Order of two Bloch levels at Γ in a body-centred tetragonal lattice with space group I4₁/a

A particle in the infinite continuum has H = −∇² + V, with

V = C₁ + C₂
C₁ = cos x cos z + sin y sin z
C₂ = sin x cos y sin 4z

The coordinates are the phases bᵢ·r of the conventional cell's reciprocal basis, so ∇² = ∂x² + ∂y² + 0.25∂z², with energies in units of ħ²b₁²/2m. Reciprocal vectors G = (h, j, l) have integer entries with h + j + l even, and |G|² = h² + j² + 0.25l².

At Bloch vector k = (0, 0, 0), sector A is even under (x, y, z) → (−x, −y, −z), and odd under (−y + 3π/2, x + π/2, z + π/2). Sector B is even under (−y + π/2, x + π/2, −z + π/2), and odd under (−x, −y, −z). Bound their lowest levels, E_A and E_B, and Δ = E_B − E_A.

Bounds are rounded outwards (lower ones down, upper ones up), and each term in a sum's upper bound is rounded up. Percentages, and bounds on Δ for this V, come from the printed numbers.

Term by term V ≥ −(1×2 + 1×1) = −3, and subdividing the cell proves V ≥ v = −1.46.

Sector A has symmetrized waves of kinetic energy 1, 1.25, 3, …, of which five are needed.

function | kinetic energy t | mean square
f₁ = cos 2z | 1 | 1/2
f₂ = cos x cos z − sin y sin z | 1.25 | 1/2
f₃ = sin x cos y sin 2z | 3 | 1/8
f₄ = cos x cos 3z + sin y sin 3z | 3.25 | 1/2
f₅ = sin x cos y sin 6z | 11 | 1/8

C₁f₁ = (1/2) f₂ + (1/2) f₄
C₂f₁ = (1/2) f₃ + (1/2) f₅
Vf₁ = 0.5 f₂ + 0.5 f₃ + 0.5 f₄ + 0.5 f₅

So f₁ has energy θ = 1, and squared couplings (after normalization) w₂ = 0.5² = 0.25, w₃ = 0.5²/4 = 0.0625, w₄ = 0.5² = 0.25 and w₅ = 0.5²/4 = 0.0625. W = V − v is nonnegative with mean 1.46 in f₁, so Cauchy–Schwarz gives W ≥ |Wf₁⟩⟨Wf₁|/⟨f₁, Wf₁⟩ (Aronszajn). This rank-one term lifts the lowest level of −∇² + v from −0.46 to at least E, for any E between that and the next level, −0.21, at which Σ w/(t + v − E) ≤ 1.46²/(E + 0.46) − 1.46. At E = −0.25 the left side is 0.25/0.04 + 0.0625/1.79 + 0.25/2.04 + 0.0625/9.79 ≤ 6.250 + 0.035 + 0.123 + 0.007 = 6.415 and the right is at least 8.69, so E_A ≥ −0.25. V averages 0 in f₂, so f₁ + u f₂ has energy (1 + u + 1.25 u²)/(1 + u²), and u = −0.78 gives E_A ≤ 0.61.

Sector B starts at t = 1, 1.25, 2, …, of which five are needed.

function | t | mean square
g₁ = sin 2z | 1 | 1/2
g₂ = cos x sin z + sin y cos z | 1.25 | 1/2
g₃ = sin x cos y cos 2z | 3 | 1/8
g₄ = cos x sin 3z − sin y cos 3z | 3.25 | 1/2
g₅ = sin x cos y cos 6z | 11 | 1/8

C₁g₁ = (1/2) g₂ + (1/2) g₄
C₂g₁ = (1/2) g₃ − (1/2) g₅
Vg₁ = 0.5 g₂ + 0.5 g₃ + 0.5 g₄ − 0.5 g₅

Here θ = 1, and w₂ = 0.5² = 0.25, w₃ = 0.5²/4 = 0.0625, w₄ = 0.5² = 0.25 and w₅ = 0.5²/4 = 0.0625. Now W has mean 1.46, and E = −0.25 lies between −0.46 and −0.21. The sum is 0.25/0.04 + 0.0625/1.79 + 0.25/2.04 + 0.0625/9.79 ≤ 6.250 + 0.035 + 0.123 + 0.007 = 6.415, against 1.46²/0.21 − 1.46 ≥ 8.69, so E_B ≥ −0.25. V averages 0 in g₂, so g₁ + u g₂ has energy (1 + u + 1.25 u²)/(1 + u²), and u = −0.78 gives E_B ≤ 0.61.

So far −0.86 ≤ Δ ≤ 0.86, which leaves the order open. Now let P project on a sector's n functions of least kinetic energy, listed above or not. Ritz's upper bound ignores the rest. Schur's lower bound keeps the couplings to them, but lowers V to −1.46 among them. Aronszajn's lowers W = V + 1.46 ≥ 0 to WP(PWP)⁻¹PW, and also bounds the second level, which Temple's inequality needs.

sector | n | Ritz (upper) | Schur | Aronszajn | Temple | (upper − best lower)/splitting | time
A | 1 | 1.00 | −0.41 | −0.25 | no bound | 1076% | 4 ms
A | 3 | 0.60 | 0.43 | 0.45 | 0.22 | 129% | 4 ms
A | 8 | 0.5155 | 0.5050 | 0.5054 | 0.4420 | 8.7% | 5 ms
A | 20 | 0.5081 | 0.5065 | 0.5065 | 0.4941 | 1.4% | 5 ms
A | 44 | 0.5067538 | 0.5067495 | 0.5067496 | 0.5066595 | 0.0036% | 8 ms
A | 98 | 0.50675002 | 0.50674978 | 0.50674978 | 0.50674304 | 0.00021% | 21 ms
B | 1 | 1.00 | −0.41 | −0.25 | no bound | 1076% | 4 ms
B | 3 | 0.47 | 0.33 | 0.35 | 0.08 | 103% | 4 ms
B | 8 | 0.3983 | 0.3892 | 0.3895 | 0.3173 | 7.6% | 4 ms
B | 18 | 0.3947 | 0.3901 | 0.3902 | 0.3422 | 3.9% | 4 ms
B | 40 | 0.390577 | 0.390565 | 0.390565 | 0.390314 | 0.010% | 5 ms
B | 89 | 0.39056641 | 0.39056621 | 0.39056621 | 0.39055899 | 0.00017% | 17 ms

Hence −0.11618381 ≤ Δ ≤ −0.11618337, and B is lower. Among all the levels at this k (uncertified), E_A is band 3 and E_B is band 2.

First-order perturbation theory gives Δ = 0, missing the splitting. Second order gives 1 − 0.25/0.25 − 0.0625/2 − 0.25/2.25 − 0.0625/10 ≈ −0.149 for A, which is provably too low, by about 564% of |Δ|. For B it gives 1 − 0.25/0.25 − 0.0625/2 − 0.25/2.25 − 0.0625/10 ≈ −0.149, which is provably too low, by about 464% of |Δ|.

By Hellmann–Feynman, ⟨C⟩ is a level's slope in that term's amplitude. Every term has mean 0 in f₁ and g₁. The means in the converged states are uncertified, and the last column is proved.

term | mean in state A | in state B | Δ without the term
C₁ | −0.62 | −0.84 | [−0.000001, 0.000001]
C₂ | −0.04 | −0.03 | [−0.122, −0.121]